Two-electron density-matrix bounds for the 2-cyanoallyl radical (C₄H₄N) with C2–C3 at 1.7 Å, (5e, 5o)

The model geometry is planar C2v, with these bond lengths in Å: C1–C2, C2–C4 1.38; C2–C3 1.43; C3–N 1.14; C1–H1, C4–H3 1.08; C1–H2, C4–H4 1.07. Angles: C2–C3–N 180°, C4–C2–C1 125°, H1–C1–C2 120°, H2–C1–C2 121°. Dihedral: C4–C2–C1–H1 0°. From there C2–C3 is set to 1.7 Å, the pieces moving rigidly. H is the Coulomb Hamiltonian of 5 electrons in the 5 natural orbitals of a ²A₂ CASSCF/6-31G solution, with 15 inner orbitals (9 a₁, 1 b₁, 5 b₂) kept full. This finite model is defined by its integrals in double precision, and its lower bounds say nothing about the continuum.

Orbitals (C2v labels; main atomic weights):
1 (a₁): σ(C2–C3); C2 2p 35%, C3 2p 29%, C3 2s 28%
2 (b₁): π(C3–N); N 2p 53%, C3 2p 46%
3 (a₂): nonbonding π; C1/C4 2p 98%
4 (b₁): π*(C3–N); C3 2p 52%, N 2p 47%
5 (a₁): σ*(C2–C3); C2 2p 39%, C3 2s 24%, C3 2p 17%

The determinant Φ with occupations |22100⟩ and unpaired spins up lies at −208.0583 hartree. E is H's lowest doublet eigenvalue, in millihartree (mEh) from there, and −E will be called the correlation energy. How closely does each positivity condition bound E, and what does it forbid?

Energy bounds are rounded outwards (lower ones down, upper ones up). The gaps and percentages that follow come from the printed numbers, and are rounded down where marked ≥.

⟨H⟩ is linear in the one- and two-electron density matrices (the moments), so its minimum under conditions that every state obeys is a lower bound, here certified in interval arithmetic. The minimizing moments are called the optimum. With annihilators a, occupations n = a†a and their total N, ⟨B†B⟩ ≥ 0 for any linear combination B of monomials aa (D), a†a† (Q) or a†a (G). For aaa (T1) or a†aa (T2), the three-electron terms cancel in ⟨B†B + BB†⟩ ≥ 0. With S_z = S = 1/2, the sum rules are ⟨X(N↑ − 3)⟩ = ⟨X(N↓ − 2)⟩ = ⟨XS₊⟩ = 0 for X = 1 or a†a. They fix 3 ↑↑, 6 ↑↓ and 1 ↓↓ electron pairs, and 1, 6 and 3 hole pairs. The 153 distinct moments fill blocks of these sizes.
operators | A₁ | A₂ | B₁ | B₂
D, Q, ΔS_z = 0 | 9 | 4 | 8 | 4
D, Q, ΔS_z = ±1 | 2 | 2 | 4 | 2
G, ΔS_z = 0 | 18 | 8 | 16 | 8
G, ΔS_z = ±1 | 9 | 4 | 8 | 4
T1, ΔS_z = ±1/2 | 14 | 10 | 14 | 12
T1, ΔS_z = ±3/2 | 2 | 2 | 2 | 4
T2, ΔS_z = ±1/2 | 52 | 35 | 52 | 36
T2, ΔS_z = ±3/2 | 14 | 10 | 14 | 12

H couples Φ by V = 165 mEh to a function with occupations |20120⟩ that lies Δ = 876 above it, so those two alone reach about Δ/2 − √(V² + Δ²/4) = −30. Full CI (19 ²A₂ functions) gives a state Ψ with the leading weights |22100⟩ 0.951, |20120⟩ 0.031, |02102⟩ 0.013, |11111⟩ 0.0034, |00122⟩ 0.00051, |02120⟩ 0.00028 and occupations 1.969, 1.933, 1.000, 0.068, 0.031. Ψ proves E ≤ −53.1667 and is numerically exact, so a lower bound's gap to that is its own slack. Among cheaper upper bounds, CISD (14 functions) gives −52.00 and CISDT (18 functions) gives −52.02, with excitations counted by orbital occupations.

In the ladder, Pauli caps each spin orbital at one electron. An eigenvalue is the least value of a condition's mean square over B with coefficients of norm 1, and the last column has those below −10⁻⁵ of the next two conditions, at each optimum.
conditions | E ≥ | gap | gap over −E | seconds | eigenvalues
D | −1011 | 957.8333 | 1802% | 0.02 | Q −1.5, G −3.8
D+Pauli | −653 | 599.8333 | 1128% | 0.02 | Q −0.98, G −2.2
DQ | −92.3 | 39.1333 | 74% | 0.03 | G −0.20, T1 −0.11
DG | −56.87 | 3.7033 | 7.0% | 0.05 | Q −0.017, T1 −0.017
DQG | −55.74 | 2.5733 | 4.8% | 0.07 | T1 −0.0042, T2 −0.0076
DQG+T1 | −53.2593 | 0.0926 | 0.17% | 0.09 | T2 −0.00030
DQG+T2 | −53.1737 | 0.0070 | 0.013% | 0.3 | –
DQG+T1+T2 | −53.1737 | 0.0070 | 0.013% | 0.3 | –

D alone lets orbital 1 [σ(C2–C3)] hold 2.43 electrons, and Pauli closes 37% of the D gap.

The D+Pauli optimum violates Q, for example on orbital 1 [σ(C2–C3)]. For B = a†₁↑a†₁↓, B†B = (1−n₁↑)(1−n₁↓) = 1 − n₁↑ − n₁↓ + n₁↑n₁↓ has the mean 0.014 in Ψ, but −0.972 in that optimum. In all, Q closes 93% of the D+Pauli gap. Imposing this inequality alone gives E ≥ −490, or 29% of the gain from Q.

The DQ optimum violates G, for example on orbitals 2 [π(C3–N)], 3 [nonbonding π] and 4 [π*(C3–N)]. Take B₁ = a†₄↑a₃↓ and B₂ = a†₂↑a₃↓.
rounded mean of | Ψ | DQ
B₁†B₁ = n₃↓(1−n₄↑) = n₃↓ − n₃↓n₄↑ | 0.000 | 0.010
B₂†B₂ = (1−n₂↑)n₃↓ = n₃↓ − n₂↑n₃↓ | 0.000 | 0.008
B₁†B₂ = −n₃↓a†₂↑a₄↑ | 0.000 | 0.028
In the last column the cross term's size exceeds the Cauchy–Schwarz limit √(0.010×0.008) = 0.009. For B = B₁ − B₂, ⟨B†B⟩ = 0.010 + 0.008 − 2×0.028 = −0.038, against 0.000 in Ψ. In all, G closes 93% of the DQ gap. Imposing this 2×2 block alone gives E ≥ −91.5, or 2.2% of the gain from G. All of G on these 3 orbitals gives E ≥ −88.1, or 11% of that gain.

The DG optimum violates Q, for example on orbitals 1 [σ(C2–C3)], 2 [π(C3–N)] and 4 [π*(C3–N)]. Take B₁ = a†₄↑a†₄↓, B₂ = a†₂↑a†₂↓ and B₃ = a†₁↑a†₁↓.
rounded mean of | Ψ | DG
B₁†B₁ = (1−n₄↑)(1−n₄↓) = 1 − n₄↑ − n₄↓ + n₄↑n₄↓ | 0.965 | 0.964
B₂†B₂ = (1−n₂↑)(1−n₂↓) = 1 − n₂↑ − n₂↓ + n₂↑n₂↓ | 0.032 | 0.034
B₃†B₃ = (1−n₁↑)(1−n₁↓) = 1 − n₁↑ − n₁↓ + n₁↑n₁↓ | 0.014 | 0.017
B₁†B₂ = a₄↓a₄↑a†₂↑a†₂↓ = a†₂↑a†₂↓a₄↓a₄↑ | −0.175 | −0.181
B₁†B₃ = a₄↓a₄↑a†₁↑a†₁↓ = a†₁↑a†₁↓a₄↓a₄↑ | −0.016 | −0.036
B₂†B₃ = a₂↓a₂↑a†₁↑a†₁↓ = a†₁↑a†₁↓a₂↓a₂↑ | 0.004 | −0.008
For B = B₁ + 4B₂ + 2B₃, the last column gives ⟨B†B⟩ = 0.964 + 16×0.034 + 4×0.017 − 8×0.181 − 4×0.036 − 16×0.008 = −0.144, against 0.133 in Ψ. In all, Q closes 31% of the DG gap. Imposing this 3×3 block alone gives E ≥ −56.13, or 65% of the gain from Q. All of Q on these 3 orbitals gives E ≥ −56.05, or 73% of that gain.

The DQG optimum violates T1, for example on orbitals 1 [σ(C2–C3)], 2 [π(C3–N)], 4 [π*(C3–N)] and 5 [σ*(C2–C3)]. Take B₁ = a₅↑a₂↓a₂↑ and B₂ = a₄↑a₂↓a₁↑ (braces are anticommutators).
rounded mean of | Ψ | DQG
{B₁†, B₁} = n₂↑n₂↓n₅↑ + (1−n₂↑)(1−n₂↓)(1−n₅↑) = 1 − n₂↑ − n₂↓ − n₅↑ + n₂↑n₂↓ + n₂↑n₅↑ + n₂↓n₅↑ | 0.0443 | 0.0431
{B₂†, B₂} = n₁↑n₂↓n₄↑ + (1−n₁↑)(1−n₂↓)(1−n₄↑) | 0.0018 | 0.0000
{B₁†, B₂} = [n₂↓ + (1−n₂↓)]a†₂↑a†₅↑a₄↑a₁↑ = a†₂↑a†₅↑a₄↑a₁↑ | 0.0087 | 0.0097
In the last column B₂ has a mean square of about zero, which by Cauchy–Schwarz leaves no room for such a cross term. For B = B₁ − 3B₂, ⟨B†B + BB†⟩ = 0.0431 + 9×0.0000 − 6×0.0097 = −0.0151, against 0.0083 in Ψ. In all, T1 closes 96% of the DQG gap. Imposing this 2×2 block alone gives E ≥ −55.64, or 4.0% of the gain from T1. All of T1 on these 4 orbitals gives E ≥ −53.2634, or 99.8% of that gain.

The DQG optimum violates T2, for example on orbitals 1 [σ(C2–C3)], 2 [π(C3–N)], 4 [π*(C3–N)] and 5 [σ*(C2–C3)]. Take B₁ = a†₁↑a₂↓a₂↑ and B₂ = a†₅↑a₄↑a₂↓.
rounded mean of | Ψ | DQG
{B₁†, B₁} = (1−n₁↑)n₂↑n₂↓ + n₁↑(1−n₂↑)(1−n₂↓) = n₁↑ − n₁↑n₂↑ − n₁↑n₂↓ + n₂↑n₂↓ | 0.0447 | 0.0431
{B₂†, B₂} = n₂↓n₄↑(1−n₅↑) + (1−n₂↓)(1−n₄↑)n₅↑ | 0.0021 | 0.0000
{B₁†, B₂} = −[n₂↓ + (1−n₂↓)]a†₂↑a†₅↑a₄↑a₁↑ = −a†₂↑a†₅↑a₄↑a₁↑ | −0.0087 | −0.0097
In the last column B₂ has a mean square of about zero, which by Cauchy–Schwarz leaves no room for such a cross term. For B = B₁ + 3B₂, ⟨B†B + BB†⟩ = 0.0431 + 9×0.0000 − 6×0.0097 = −0.0151, against 0.0114 in Ψ. In all, T2 closes 99.7% of the DQG gap. Imposing this 2×2 block alone gives E ≥ −55.64, or 3.9% of the gain from T2. All of T2 on these 4 orbitals gives E ≥ −53.1837, or 99.6% of that gain.

T2 closes 92% of the DQG+T1 gap. Its eigenvalue −0.00030 at that optimum belongs to B = 0.59 n₄↓a₂↓ + 0.44 n₄↑a₂↓ + 0.30 a†₂↑a₄↑a₂↓ − 0.29 n₂↑a₂↓ + 0.24 a†₂↑a₄↓a₄↑ + …

The optima's moments, here and above, are uncertified. In this selection, n with no arrow counts both spins.
rounded mean of | Ψ | DQG+T1+T2 | DQG+T1 | DQG | DQ
n₁ | 1.969 | 1.969 | 1.969 | 1.966 | 1.894
n₂ | 1.933 | 1.933 | 1.933 | 1.930 | 1.862
n₃ | 1.000 | 1.000 | 1.000 | 1.000 | 1.000
n₄ | 0.068 | 0.068 | 0.068 | 0.070 | 0.138
n₅ | 0.031 | 0.031 | 0.031 | 0.034 | 0.106
a†₄↑a†₄↓a₂↓a₂↑ | −0.175 | −0.175 | −0.175 | −0.181 | −0.202
a†₅↑a†₅↓a₁↓a₁↑ | −0.116 | −0.116 | −0.116 | −0.125 | −0.207
a†₄↑a†₄↓a₁↓a₁↑ | −0.016 | −0.016 | −0.017 | −0.030 | −0.032

So −53.1737 ≤ E ≤ −53.1667. CISD provably holds at least 52.00/55.74 ≥ 93.2% of the correlation energy by DQG, and 52.00/53.1737 ≥ 97.7% by DQG+T1+T2.